Branching on symmetry in a 2-RDM bound: 8 electrons in 7 orbitals of the molecule CC(C)=NB=N

The molecule C₃H₇BN₂ (SMILES CC(C)=NB=N, with its heavy atoms numbered from the left). Its heavy atoms lie in the xy plane. Bond lengths in Å: C2–N4 1.25; B–N6 1.26. We keep 8 electrons in 7 localized RHF/6-31G* orbitals, and freeze the other 36. Filled in the mean field: 1 = sp(N4), 2 = πz(C2–N4), 3 = π(B–N6), 4 = πz(B–N6). Empty: 5 = πz*(C2–N4), 6 = π*(B–N6), 7 = πz*(B–N6).

H = Σ h_pq E_pq + ½ Σ (pq|rs)(E_pq E_rs − δ_qr E_ps), where E_pq = a_p†a_q + b_p†b_q, and a and b annihilate up and down electrons. Our bounds are for this finite model, defined by these rounded integrals, with h_pq = h_qp, (pq|rs) = (qp|rs) = (rs|pq) and all others zero. Repulsion integrals under 10 were replaced by their mean field. All energies are in millihartree.
h11 = −2953, h22 = −2728, h33 = −2751, h44 = −2732, h55 = −2114, h66 = −2364, h77 = −2361, h13 = −42, h16 = 89, h24 = −60, h25 = 412, h27 = 57, h36 = 89, h45 = −74, h47 = 109, h57 = −17
(11|11) = 663, (11|22) = 488, (11|33) = 213, (11|44) = 217, (11|55) = 433, (11|66) = 332, (11|77) = 305, (22|22) = 508, (22|33) = 195, (22|44) = 203, (22|55) = 482, (22|66) = 283, (22|77) = 284, (33|33) = 565, (33|44) = 500, (33|55) = 174, (33|66) = 428, (33|77) = 412, (44|44) = 538, (44|55) = 181, (44|66) = 400, (44|77) = 439, (55|55) = 540, (55|66) = 246, (55|77) = 244, (66|66) = 461, (66|77) = 422, (77|77) = 460
(12|12) = 28, (15|15) = 20, (16|16) = 44, (25|25) = 133, (27|27) = 26, (34|34) = 25, (36|36) = 97, (37|37) = 12, (46|46) = 10, (47|47) = 107, (57|57) = 13, (67|67) = 19
(11|16) = −103, (11|25) = −129, (11|27) = −57, (11|36) = 47, (11|47) = 45, (11|57) = 51, (22|16) = −60, (22|24) = −11, (22|25) = −62, (22|27) = −57, (22|36) = 37, (22|45) = −18, (22|47) = 44, (22|57) = 38, (33|16) = 39, (33|24) = 11, (33|25) = −29, (33|27) = 27, (33|36) = −103, (33|45) = 32, (33|47) = −94, (33|57) = −15, (44|16) = 34, (44|24) = 12, (44|25) = −29, (44|27) = 30, (44|36) = −78, (44|45) = 35, (44|47) = −98, (44|57) = −16, (55|16) = −56, (55|24) = −19, (55|25) = 21, (55|27) = −57, (55|36) = 29, (55|45) = −28, (55|47) = 34, (55|57) = 25, (66|16) = 27, (66|24) = 16, (66|25) = −58, (66|27) = 21, (66|45) = 16, (77|16) = 25, (77|24) = 19, (77|25) = −58, (77|27) = 29, (77|45) = 19
(12|15) = −22, (13|36) = 14, (13|47) = 11, (16|25) = 25, (16|27) = 25, (16|57) = −16, (24|25) = −10, (25|27) = 14, (25|36) = −11, (25|45) = −12, (25|47) = −11, (25|57) = −30, (27|57) = −13, (34|67) = 14, (36|45) = −12, (36|47) = 81, (36|57) = 10, (37|46) = 10, (45|47) = −15, (47|57) = 11

We want a narrow window on the energy E of the lowest singlet. Does symmetry help more than further positivity conditions? The variational 2-RDM (two-electron reduced density matrix) lower bound, or bootstrap, is a semidefinite program. Its unknowns are the one- and two-body moments (expectation values), and it minimizes ⟨H⟩ under conditions that the true state meets. The moments that it finds, the minimizer, need not be those of any state. They can be taken real, and averaged over spin rotations and the changes of orbitals' signs that leave H unchanged. We start with the sum rules ⟨N⟩ = 8, ⟨E_pq N⟩ = 8⟨E_pq⟩ and ⟨S²⟩ = 0, and with ⟨O†O⟩ ≥ 0 for every O that removes two electrons (the P condition), adds two (Q) or moves one (G). Our plan from the start is to branch on a symmetry. In the first step we compare that with some cheap conditions, and then we set a target for the gap. At each later step we try further conditions, going on to larger ones, up to a limit, if none gains much. We shortlist them by their results, and from that list keep the cheapest that meets the target, or else the cheapest that gains at least half as much as the best.

For orbital 1, say, α1 = a1†a1, β1 = b1†b1, α1′ = 1 − α1, n1 = E11, m1 = 2 − n1, S1 is its spin, and z1, s1 and d1 project on zero, single and double occupation. A configuration lists the number of electrons in each orbital. The upper bound comes from a trial state, here the lowest singlet eigenvector, at −12963.248. Its main configurations, with their weights rounded down, are 2222000 93.2%, 2022200 2.1%, 2211011 1.4%, 2220002 1.0%, 2202020 0.65%, 2122100 0.16%. Numbers are computed in floating point unless they are called proved. Proved bounds are rounded outwards. Unproved energies and gains can be off by 1 in their last digit, as we round them so that they add up. Working uses the printed numbers, an expectation value given without working uses the unrounded moments, and a 0 may be a small number rounded.

Step 1. P, Q and G give −12970.947, which leaves a gap of 7.699. We show a few of the moments, rounded, in units of 10⁻⁴. We mostly pick ones that differ a lot from the trial state's, or that a test below depends on.
moment | meaning | trial state | minimizer
m1n6 | holes in sp(N4) times electrons in π*(B–N6) | 60 | 237
m2n7 | holes in πz(C2–N4) times electrons in πz*(B–N6) | 43 | 405
m3n5 | holes in π(B–N6) times electrons in πz*(C2–N4) | 33 | 319
m3n6 | holes in π(B–N6) times electrons in π*(B–N6) | 480 | 585
n5n7 | electrons in πz*(C2–N4) times electrons in πz*(B–N6) | 39 | 441
E74² | a pair from πz(B–N6) to πz*(B–N6) | −2015 | −2342
E61E72 | electrons from sp(N4) to π*(B–N6) and from πz(C2–N4) to πz*(B–N6) | −581 | −1514
Against the trial state, the minimizer changes the terms of H that move no electrons by +9.53. Among the others, it saves most on moving two electrons from sp(N4) and πz(C2–N4) to π*(B–N6) and πz*(B–N6) (−4.66), then a pair from πz(B–N6) to πz*(B–N6) (−3.50), then a pair from π(B–N6) to π*(B–N6) (−2.00).
With K = n5 + n6 + n7 electrons excited, ⟨K(K − 1)⟩/⟨K⟩ would be 1 for double excitations alone. It is 1.06 in the trial state and 2.06 in the minimizer, whose excitations come in larger bunches.

To find the numbered tests, we scan thousands of simple inequalities at the minimizer, and pick a few that it breaks, favouring short ones with a large estimated gain. For contrast, we sometimes add one that it meets.

(1) An odd number of electrons in sp(N4), π(B–N6) and π*(B–N6) leaves a net spin. With Y = m1 + m3 − n6 − 1 and T = S1 + S3 + S6, Y + 2Tz is odd, so its square is at least 1, and averaging over rotations gives 3Y² + 4T² ≥ 3.
⟨Y²⟩ = ⟨1 − m1 − m3 + 3 n6 + 2 z1 + 2 z3 + 2 d6 + 2 m1m3 − 2 m1n6 − 2 m3n6⟩ = 10000 − 152 − 377 + 3(427) + 2(40) + 2(97) + 2(116) + 2(141) − 2(237) − 2(585) = 9896
⟨T²⟩ = ⟨¾ s1 + ¾ s3 + ¾ s6 + 2 S1·S3 + 2 S1·S6 + 2 S3·S6⟩ = ¾(72) + ¾(183) + ¾(195) + 2(5) + 2(−50) + 2(−118) = 11.5
⟨3Y² + 4T² − 3⟩ = 3(9896) + 4(11.5) − 30000 = −266, which is impossible. The trial state gives 66.

Erdahl's T1 condition is ⟨O†O + OO†⟩ ≥ 0 for any sum O of products of three annihilators. The three-body terms cancel. T2 is like T1, but for products of a creator followed by two annihilators. Braces limit O to some orbitals. Three sets in braces give the orbitals for each of O's three factors. Doublet or quartet limits O to that spin. We can ask that a few orbitals have a positive reduced density matrix, with only the electron numbers and spins that the other orbitals can complete. Its higher moments are new unknowns, shared with any other condition on those orbitals.
A condition's cost is its number of Lagrange multipliers: one for an equation or inequality, and r(r + 1)/2 for each spin block with r rows, which makes 3724 for P, Q and G. Its least eigenvalue is that of its matrix at the current minimizer, in the moments' units, with a row for each distinct product of operators. Its gain is the rise in the bound when we add it and solve again. A density matrix has a row for each allowed state. Higher moments are chosen to make the least eigenvalue as large as possible, even where kept conditions share them.
To search for good orbitals for a type of condition, we estimate the gains of many choices, solve with up to three of the most promising, and list the best. Other candidates may just take the orbitals of a numbered test. In all we solve with 11 conditions, and list 5.
condition | cost | least eigenvalue | gain
density matrix of {1,3,6} | 105 | −1.5 | 0.624
T2 on {2,5,7}†{2,7}{2,4,5} | 681 | −68 | 1.304
doublet T1 on {2,4,5}{1,2,4,7}{1,2,5,7} | 741 | −66 | 1.633
T1 on {1,2,4,5,7} | 875 | −66 | 1.821
density matrix of {2,4,5,7} | 902 | −2.7 | 2.963

Now consider symmetry. Every term of H changes the number of electrons in {1,3,6} by an even amount, so an eigenstate can be taken to have a definite parity there, which is that of the number of singly occupied orbitals.
{1,3,6} is even in the trial state, which requires four inequalities. The minimizer does worst on s1 + s3 − s6 ≥ 0, with ⟨s1 + s3 − s6⟩ = 72 + 183 − 195 = 60, which passes this test.

We can add the density matrix of such a set with both parities, or branch: solve once with only its even states and once with only its odd ones, and take the lower of the two bounds.
orbitals | both parities | even | odd | gain
{1,3,6} | −12970.323 | −12969.974 | −12726.576 | 0.973
As planned, we branch on {1,3,6}, which gains less than the best of the conditions above, even though we put a low cap on their cost. The density matrix with both parities already gives 0.624 of that gain. Adding all of T1 instead would gain 4.560 at a cost of 6958. The odd branch is already above the trial state, so only the even one needs more work, and its gap is 6.726. We set a target of 1.5. From now on, a density matrix keeps only the states that can occur in that branch.

Step 2.
moment | meaning | trial state | minimizer
z3 | π(B–N6) empty | 74 | 104
m2n7 | holes in πz(C2–N4) times electrons in πz*(B–N6) | 43 | 386
m4n7 | holes in πz(B–N6) times electrons in πz*(B–N6) | 650 | 815
n5n7 | electrons in πz*(C2–N4) times electrons in πz*(B–N6) | 39 | 409
E61E72 | electrons from sp(N4) to π*(B–N6) and from πz(C2–N4) to πz*(B–N6) | −581 | −1387
⟨K(K − 1)⟩/⟨K⟩ is 2.04, against 1.06 in the trial state.

(2) Let T = S1 + S3 + S6, the spin of sp(N4), π(B–N6) and π*(B–N6), and X = s6 − s1 − s3. If just 6 is singly occupied, X = 1 and a spin is left over, so T² ≥ ¾. Otherwise X ≤ 0. So T² ≥ ¾X.
⟨T² − ¾X⟩ = ⟨(3/2) s1 + (3/2) s3 + 2 S1·S3 + 2 S1·S6 + 2 S3·S6⟩ = (3/2)(62) + (3/2)(166) + 2(−1) + 2(−46) + 2(−122) = 4, so it holds. The trial state gives 13.2.

(3) An odd number of electrons in π(B–N6), πz(B–N6) and πz*(B–N6) leaves a net spin. With Y = m3 + m4 − n7 − 1 and T = S3 + S4 + S7, Y + 2Tz is odd, so 3Y² + 4T² ≥ 3.
⟨Y²⟩ = ⟨1 − m3 − m4 + 3 n7 + 2 z3 + 2 z4 + 2 d7 + 2 m3m4 − 2 m3n7 − 2 m4n7⟩ = 10000 − 374 − 534 + 3(496) + 2(104) + 2(168) + 2(178) + 2(193) − 2(241) − 2(815) = 9754
⟨T²⟩ = ⟨¾ s3 + ¾ s4 + ¾ s7 + 2 S3·S4 + 2 S3·S7 + 2 S4·S7⟩ = ¾(166) + ¾(197) + ¾(140) + 2(−41) + 2(28) + 2(−111) ≈ 129
⟨3Y² + 4T² − 3⟩ = 3(9754) + 4(129) − 30000 = −222, which is impossible. The trial state gives 232. Mixing in 222/454 ≈ 49% of the trial state would repair it, so alone it can close at most that much of the gap.

(4) W = 8 S3·S6 + 3 S3·S4 vanishes unless π(B–N6) has an unpaired electron. If only orbital 6 has one too, W ≥ −6, and if only 4 has, W ≥ −9/4. If both have, W is 11/4 in the quartet and −25/4 or ¾ in the doublets. So W ≥ −(25/4) s3.
⟨(25/4) s3 + 8 S3·S6 + 3 S3·S4⟩ = (25/4)(166) + 8(−122) + 3(−41) = −61.5, which is impossible. The trial state gives 14.6.

(5) This tests the amplitude for moving two electrons from πz(B–N6) and π*(B–N6) to π(B–N6) and πz*(B–N6) with the T1 operators u = a3a4b7 and v = a4b4a6, writing (u,v) for ⟨u†v + vu†⟩.
(u,u) = ⟨α3α4β7 + α3′α4′β7′⟩ = ⟨½ n7 + ¼ m3m4 − ¼ m3n7 − ¼ m4n7 + ⅓ S3·S4 − ⅓ S3·S7 − ⅓ S4·S7⟩ = ½(496) + ¼(193) − ¼(241) − ¼(815) + ⅓(−41) − ⅓(28) − ⅓(−111) ≈ 46
(v,v) = ⟨α4β4α6 + α4′β4′α6′⟩ = ⟨½ n6 + z4 − ½ m4n6⟩ = ½(450) + 168 − ½(306) = 240
(u,v) = ⟨a3†b7†b4a6⟩ = ⟨⅙ E34E76 + ⅓ E74E36⟩ = ⅙(−371) + ⅓(555) ≈ 123
For O = 2u − v, (O,O) = 4(46) + 240 − 4(123) = −68, which is impossible. The trial state gives 70. So alone it can close at most 68/138 ≈ 49% of the gap.

We solve with 17 conditions, and list 10.
condition | cost | least eigenvalue | gain
(5) alone | 1 | – | 0.118
(3) alone | 1 | – | 0.062
(3) for every choice of orbitals | 35 | – | 0.080
density matrix of {3,4,6} | 105 | −0.44 | 0.190
density matrix of {2,5,7} | 105 | −6.7 | 1.194
T2 on {2,5,7}†{2,7}{5,7} | 276 | −54 | 0.600
density matrix of {2,4,5,7} | 462 | −5.4 | 2.474
doublet T1 on {2,4,5}{1,2,4,7}{1,2,5,7} | 741 | −64 | 1.757
quartet T2 on {2,4,5,7}†{2,4,5,7}{3,4,5,7} | 820 | −69 | 1.972
density matrix of {3,4,6,7} | 861 | −0.96 | 0.808
We keep the density matrix of {2,4,5,7}, and the gap falls to 4.252.

Step 3.
moment | meaning | trial state | minimizer
m1n5 | holes in sp(N4) times electrons in πz*(C2–N4) | 26 | 130
m2m3 | holes in πz(C2–N4) times holes in π(B–N6) | 22 | 288
m2n5 | holes in πz(C2–N4) times electrons in πz*(C2–N4) | 956 | 1010
n5n6 | electrons in πz*(C2–N4) times electrons in π*(B–N6) | 47 | 372
E61E72 | electrons from sp(N4) to π*(B–N6) and from πz(C2–N4) to πz*(B–N6) | −581 | −996
⟨K(K − 1)⟩/⟨K⟩ is 1.70, against 1.06 in the trial state.

(6) This tests the amplitude for moving an electron from πz*(C2–N4) to πz*(B–N6) with the T1 operators u = a1a2a5, v = a1a2a7 and w = a1a4a5.
(u,u) = ⟨α1α2α5 + α1′α2′α5′⟩ = ⟨½ n5 + ¼ m1m2 − ¼ m1n5 − ¼ m2n5 + ⅓ S1·S2 + ⅓ S1·S5 + ⅓ S2·S5⟩ = 13
(v,v) = ⟨α1α2α7 + α1′α2′α7′⟩ = ⟨½ n7 + ¼ m1m2 − ¼ m1n7 − ¼ m2n7 + ⅓ S1·S2 + ⅓ S1·S7 + ⅓ S2·S7⟩ = 203
(w,w) = ⟨α1α4α5 + α1′α4′α5′⟩ = ⟨½ n5 + ¼ m1m4 − ¼ m1n5 − ¼ m4n5 + ⅓ S1·S4 + ⅓ S1·S5 + ⅓ S4·S5⟩ = 239
(u,v) = ⟨a7†a5 − a7†a5α1′ − a7†a5α2′⟩ = ⟨½ E75 − ⅙ E75m1 − ⅙ E75m2 − ⅙ E71E15 − ⅙ E72E25⟩ = −59
(u,w) = ⟨−a4†a2α1′ + a4†a2α5⟩ = ⟨−⅙ E42m1 + ⅙ E42n5 − ⅙ E41E12 − ⅙ E52E45⟩ = 36
(v,w) = ⟨a2†a7†a5a4⟩ = ⟨⅙ E24E75 − ⅙ E74E25⟩ = 7
For O = 7u + 2v − w, (O,O) = 49(13) + 4(203) + 239 + 28(−59) − 14(36) − 4(7) = −496, which is impossible. The trial state gives 160. So alone it can close at most 496/656 ≈ 76% of the gap.

We solve with 18 conditions, and list 8.
condition | cost | least eigenvalue | gain
(6) alone | 1 | – | 0.080
T2 on {1,3,6}†{2,5}{4,5} | 276 | −46 | 0.049
quartet T2 on {1,3,4,6}†{3,5,6,7}{4,5,6,7} | 820 | −16 | 0.421
density matrix of {3,4,6,7} | 861 | −0.69 | 0.812
T1 on {1,2,4,5,7} | 875 | −15 | 0.422
doublet T1 on {1,3,6}{2,3,4,7}{2,3,4,7} | 990 | −32 | 0.351
quartet T2 on {1,3,6}†{1,4,5,6,7}{3,4,5,6,7} | 1035 | −17 | 0.488
density matrices of {1,3,4,6} and {3,4,6,7} | 1120 | −0.95 | 1.041
We keep the density matrix of {3,4,6,7}, and the gap falls to 3.440.

Step 4.
moment | meaning | trial state | minimizer
m1n5 | holes in sp(N4) times electrons in πz*(C2–N4) | 26 | 115
m2m3 | holes in πz(C2–N4) times holes in π(B–N6) | 22 | 311
m2n5 | holes in πz(C2–N4) times electrons in πz*(C2–N4) | 956 | 1008
n5n6 | electrons in πz*(C2–N4) times electrons in π*(B–N6) | 47 | 411
E61E72 | electrons from sp(N4) to π*(B–N6) and from πz(C2–N4) to πz*(B–N6) | −581 | −944
Against the trial state, the minimizer changes the terms of H that move no electrons by +4.82. Among the others, it saves most on moving two electrons from sp(N4) and πz(C2–N4) to π*(B–N6) and πz*(B–N6) (−1.81), then a pair from π(B–N6) to π*(B–N6) (−1.45), then a pair from πz(B–N6) to πz*(B–N6) (−1.22).
⟨K(K − 1)⟩/⟨K⟩ is 1.64, against 1.06 in the trial state.

(7) This tests the amplitude for moving an electron from πz*(C2–N4) to πz*(B–N6) with the T1 operators u = b1a2a5, v = b1a2a7 and w = b1a4a5.
(u,u) = ⟨β1α2α5 + β1′α2′α5′⟩ = ⟨½ n5 + ¼ m1m2 − ¼ m1n5 − ¼ m2n5 − ⅓ S1·S2 − ⅓ S1·S5 + ⅓ S2·S5⟩ = 13
(v,v) = ⟨β1α2α7 + β1′α2′α7′⟩ = ⟨½ n7 + ¼ m1m2 − ¼ m1n7 − ¼ m2n7 − ⅓ S1·S2 − ⅓ S1·S7 + ⅓ S2·S7⟩ = 204
(w,w) = ⟨β1α4α5 + β1′α4′α5′⟩ = ⟨½ n5 + ¼ m1m4 − ¼ m1n5 − ¼ m4n5 − ⅓ S1·S4 − ⅓ S1·S5 + ⅓ S4·S5⟩ = 240
(u,v) = ⟨a7†a5 − a7†a5β1′ − a7†a5α2′⟩ = ⟨½ E75 − ⅓ E75m1 − ⅙ E75m2 + ⅙ E71E15 − ⅙ E72E25⟩ = −60
(u,w) = ⟨−a4†a2β1′ + a4†a2α5⟩ = ⟨−⅓ E42m1 + ⅙ E42n5 + ⅙ E41E12 − ⅙ E52E45⟩ = 38
(v,w) = ⟨a2†a7†a5a4⟩ = ⟨⅙ E24E75 − ⅙ E74E25⟩ = 8
For O = 8u + 2v − w, (O,O) = 64(13) + 4(204) + 240 + 32(−60) − 16(38) − 4(8) = −672, which is impossible. The trial state gives 208.

(8) An orbital that is empty or doubly occupied acts as a spin ½ (Anderson's pseudospin), which adding a pair flips. W = ¼[(n5 − 1)(n6 − 1) + (E56² + E65²)] is a product of the pseudospins of πz*(C2–N4) and π*(B–N6). It is ¼ or −¾ if neither is singly occupied, and otherwise 0. So W ≤ ¼(1 − s6).
⟨¼(1 − s6) − W⟩ = ⟨¼ n5 + ½ d6 − ¼ n5n6 − ½ E65²⟩ = ¼(587) + ½(104) − ¼(411) − ½(2) = 95, so it holds. The trial state gives 161.

We solve with 15 conditions, and list 10.
condition | cost | least eigenvalue | gain
(7) with any coefficients | 6 | −9.8 | 0.111
(8) for every choice of orbitals | 42 | – | 0.000
T1 on {1}{2,4}{5,7} | 46 | −11 | 0.225
density matrix of {1,2,5,6} | 861 | −1.9 | 0.511
T2 on {1,3,6}†{2,4,5}{2,5,7} | 1074 | −51 | 0.436
density matrices of {1,3,4,6} and {3,4,6,7} | 1120 | −0.48 | 0.229
quartet T2 on {1,3,6}†{2,3,4,7}{1,3,4,5,6,7} | 1485 | −24 | 0.285
quartet T2 on {1,3,6}†{1,2,5,6,7}{2,3,4,5,6,7} | 1830 | −24 | 0.359
T1 on {1,2,4,5,6,7} | 2695 | −28 | 1.015
T2 on {1,2,3,6}†{2,5,7}{1,2,4,5} | 3906 | −53 | 0.462
We keep the density matrix of {1,2,5,6}, and the gap falls to 2.929.

Step 5.
moment | meaning | trial state | minimizer
m1m4 | holes in sp(N4) times holes in πz(B–N6) | 4 | 75
m4n7 | holes in πz(B–N6) times electrons in πz*(B–N6) | 650 | 705
n5n6 | electrons in πz*(C2–N4) times electrons in π*(B–N6) | 47 | 161
E61E72 | electrons from sp(N4) to π*(B–N6) and from πz(C2–N4) to πz*(B–N6) | −581 | −951
E73E64 | electrons from π(B–N6) to πz*(B–N6) and from πz(B–N6) to π*(B–N6) | 784 | 711
⟨K(K − 1)⟩/⟨K⟩ is 1.32, against 1.06 in the trial state.

(9) This tests the amplitude for moving an electron from πz*(C2–N4) to πz*(B–N6) with the T2 operators u = b1†a4a7, v = b1†a4a5 and w = b1†a2a7.
(u,u) = ⟨β1′α4α7 + β1α4′α7′⟩ = ⟨½ m4 − ¼ m1m4 + ¼ m1n7 − ¼ m4n7 + ⅓ S1·S4 + ⅓ S1·S7 + ⅓ S4·S7⟩ = 22
(v,v) = ⟨β1′α4α5 + β1α4′α5′⟩ = ⟨½ m4 − ¼ m1m4 + ¼ m1n5 − ¼ m4n5 + ⅓ S1·S4 + ⅓ S1·S5 + ⅓ S4·S5⟩ = 201
(w,w) = ⟨β1′α2α7 + β1α2′α7′⟩ = ⟨½ m2 − ¼ m1m2 + ¼ m1n7 − ¼ m2n7 + ⅓ S1·S2 + ⅓ S1·S7 + ⅓ S2·S7⟩ = 249
(u,v) = ⟨a7†a5β1′ − a7†a5α4′⟩ = ⟨⅓ E75m1 − ⅙ E75m4 − ⅙ E71E15 − ⅙ E74E45⟩ = 63
(u,w) = ⟨−a4†a2 + a4†a2β1′ + a4†a2α7⟩ = ⟨−½ E42 + ⅓ E42m1 + ⅙ E42n7 − ⅙ E41E12 − ⅙ E72E47⟩ = −44
(v,w) = ⟨a2†a7†a5a4⟩ = ⟨⅙ E24E75 − ⅙ E74E25⟩ = 9
For O = 6u − 2v + w, (O,O) = 36(22) + 4(201) + 249 − 24(63) + 12(−44) − 4(9) = −231, which is impossible. The trial state gives 265. So alone it can close at most 231/496 ≈ 47% of the gap.

We solve with 14 conditions, and list 10.
condition | cost | least eigenvalue | gain
(9) alone | 1 | – | 0.045
T2 on {1}†{2,4}{5,7} | 46 | −5.9 | 0.052
T2 on {1,6}†{2,4,7}{2,5,7} | 484 | −11 | 0.213
density matrix of {1,2,5,7} | 866 | −0.35 | 0.462
quartet T2 on {1,2,6}†{2,4,5,6,7}{3,4,5,6,7} | 1035 | −12 | 0.190
doublet T1 on {1,2,7}{2,4,5,6}{1,4,5,6,7} | 1830 | −18 | 0.547
T1 on {1,2,4,5,6,7} | 2695 | −20 | 0.711
quartet T2 on {2,4,5,7}†{1,3,4,5,6,7}{2,3,4,5,6,7} | 3570 | −13 | 0.399
all of T1 | 6958 | −25 | 1.023
T2 on {1,2,3,4,5,6,7}†{1,2,5,7}{2,4,5,7} | 15526 | −17 | 0.512
We keep doublet T1 on {1,2,7}{2,4,5,6}{1,4,5,6,7}, and the gap falls to 2.382.

Step 6.
moment | meaning | trial state | minimizer
m2m3 | holes in πz(C2–N4) times holes in π(B–N6) | 22 | 99
m3n5 | holes in π(B–N6) times electrons in πz*(C2–N4) | 33 | 113
n5n6 | electrons in πz*(C2–N4) times electrons in π*(B–N6) | 47 | 157
E61E72 | electrons from sp(N4) to π*(B–N6) and from πz(C2–N4) to πz*(B–N6) | −581 | −831
E63E74 | electrons from π(B–N6) to π*(B–N6) and from πz(B–N6) to πz*(B–N6) | −2367 | −2436
⟨K(K − 1)⟩/⟨K⟩ is 1.31, against 1.06 in the trial state.

A triangle inequality says that the probabilities of an occupation pattern on three spin orbitals and of its opposite have a nonnegative sum.
We solve with 10 conditions, and list 8.
condition | cost | least eigenvalue | gain
density matrix of {1,3,6,7} | 259 | −0.18 | 0.212
all triangle inequalities | 728 | 1.5 | 0.000
quartet T2 on {1,3,4,6}†{3,4,5,6,7}{1,2,4,5,6,7} | 3240 | −8.0 | 0.104
doublet T1 | 6328 | −16 | 0.384
all of T1 | 6958 | −16 | 0.476
quartet T2 on {1,2,4,5,6,7}†{1,3,4,5,6,7}{2,3,4,5,6,7} | 8001 | −12 | 0.269
T2 on {1,3,4,6}†{1,4,6,7}{2,3,5,7} | 9580 | −9.6 | 0.115
all of T2 | 69874 | −26 | 2.082
We keep all of T2, and the gap falls to 0.300.

T2′ extends T2 by letting each of its two squares add its own single annihilators, on any of the same orbitals, to O.
That meets the target. Without branching, the same additions and the density matrix of {1,3,6} with both parities would leave 0.302. For comparison, the even branch would leave 2.718 with all of T1 at a cost of 6958, or 0.316 with all of T2′ at a cost of 74781.

For the conditions that we kept, the Lagrange multipliers write H as a constant plus terms with nonnegative expectation values (a sum-of-squares certificate, too long to print). Rounding them and the trial state, checking in exact arithmetic and rounding the result outwards proves that the odd branch is at least −12726.577, and that −12963.549 ≤ E ≤ −12963.248.
Evaluating the certificate in the trial state shows where the remaining gap is, rounded so as to add up: 0.002 in P, 0.006 in Q, 0.039 in G, 0.001 in the density matrix of {1,3,6}, 0.005 in the density matrix of {2,4,5,7}, 0.017 in the density matrix of {3,4,6,7}, 0.004 in the density matrix of {1,2,5,6} and 0.226 in all of T2. The other condition has under 0.001.